Three spin-½ fermions in a row of four wells, in one dimension

Three spin-½ fermions (ħ = m = 1) move in the continuum on the whole line, in the potential v(x) = −4 exp(−(x + 4.5)²) − 4 exp(−(x + 1.5)²) − 4 exp(−(x − 1.5)²) − 5 exp(−(x − 4.5)²). They have the Rydberg-dressed repulsion w(r) = 1/[1 + (r/2)⁶]. E is the lowest doublet, and E′ the lowest quartet.

Bounds, including those on v and orbital energies, are rounded outwards (lower ones down, upper ones up). Gaps come from the printed numbers.

Cutting the line at ±8 with Neumann conditions can only lower E, and v ≥ −0.001 outside. With one, two or three particles out there, their repulsion dropped and the rest bounded as below, the energy is at least −6.436 − 0.001 = −6.437, −3.616 − 2 × 0.001 = −3.618 or −3 × 0.001 = −0.003. So a lower bound for |x| < 8 holds on the whole line, up to −6.437.

Inside the cuts, orbitals 1 to 4 have energies of at least −3.616, −2.833, −2.792, −2.749. Dropping w gives E ≥ −2 × 3.616 − 2.833 = −10.065.

A preliminary trial state gives E ≤ −9.09. Bazley's inequality w ≥ P[P(w + c)⁻¹P]⁻¹P − c holds for any projection P and shift c > 0. If P keeps the orbital products with energy under the cutoff −9.09 + 3c, all others stay at or above −9.09, and a finite matrix gives the bound. Projected singly, the pairs in the orbitals (1,1,2), even or odd under exchange, would trade means for harmonic means:
pair | number | ⟨w⟩ | 1/⟨1/(w + 0.15)⟩ − 0.15
(1,1) even | 1 | 0.985 | 0.976
(1,2) odd | 1.5 | 0.047 − 0.001 ≈ 0.046 | 0.021
(1,2) even | 0.5 | 0.047 + 0.001 ≈ 0.048 | 0.021
First order is about −10.065 + 0.985 + 1.5 × 0.046 + 0.5 × 0.048 ≈ −8.987. The cutoff −8.64 keeps twelve doublets and gives −9.137. The best trial state's main configurations in the first eight orbitals have these uncertified weights.
orbitals | energy | in that matrix's lowest state | in the best trial state
(1,2,3) | −3.616 − 2.833 − 2.792 = −9.241 | 0.5992 | 0.4307
(1,1,2) | −2 × 3.616 − 2.833 = −10.065 | 0.0425 | 0.1800
(1,2,4) | −3.616 − 2.833 − 2.749 = −9.198 | 0.1429 | 0.1121
(1,1,3) | −2 × 3.616 − 2.792 = −10.024 | 0.0314 | 0.1093
(1,2,2) | −3.616 − 2 × 2.833 = −9.282 | 0.0987 | 0.0778
(1,3,3) | −3.616 − 2 × 2.792 = −9.200 | 0.0545 | 0.0487
(1,3,4) | −3.616 − 2.792 − 2.749 = −9.157 | 0.0239 | 0.0307
all others | – | 0.0069 | 0.0107

Rayleigh–Ritz with walls at ±8 gives upper bounds, and gaps are relative to w's effect, 0.969.
c | cutoff | Neumann states | lower | upper | gap | time
0.15 | −8.64 | 12 | −9.137 | −9.085 | 5.4% | 40 ms
0.5 | −7.59 | 30 | −9.112 | −9.088 | 2.5% | 50 ms
1 | −6.09 | 96 | −9.0983 | −9.0943 | 0.41% | 60 ms
2 | −3.09 | 411 | −9.09593 | −9.09544 | 0.051% | 0.15 s
3 | −0.09 | 1004 | −9.095652 | −9.095559 | 0.0096% | 0.68 s
With fewer states, Neumann cuts at ±5 give −10.517 inside but only −11.925 outside, and walls there give −7.994. Neumann cuts at ±6 give −9.147 inside and −6.994 outside, and walls there give −9.050. Altogether −9.095652 ≤ E ≤ −9.095559.

The same method encloses the other state.
state | bound without w (inside the cuts) | main orbitals and weight | lower | upper | minus E
lowest quartet | −9.241 | (1,2,3), 76% | −9.083441 | −9.083421 | [0.012118, 0.012231]

Other repulsions give:
w | E | E′ − E
0.1/[1 + (r/2)⁶] | [−9.95835, −9.95833] | [0.73944, 0.73948]
0.25/[1 + (r/2)⁶] | [−9.80712, −9.80709] | [0.61459, 0.61465]
0.5/[1 + (r/2)⁶] | [−9.55902, −9.55893] | [0.40559, 0.40574]
1.5/[1 + (r/2)⁶] | [−9.02191, −9.02098] | [0.00054, 0.00173]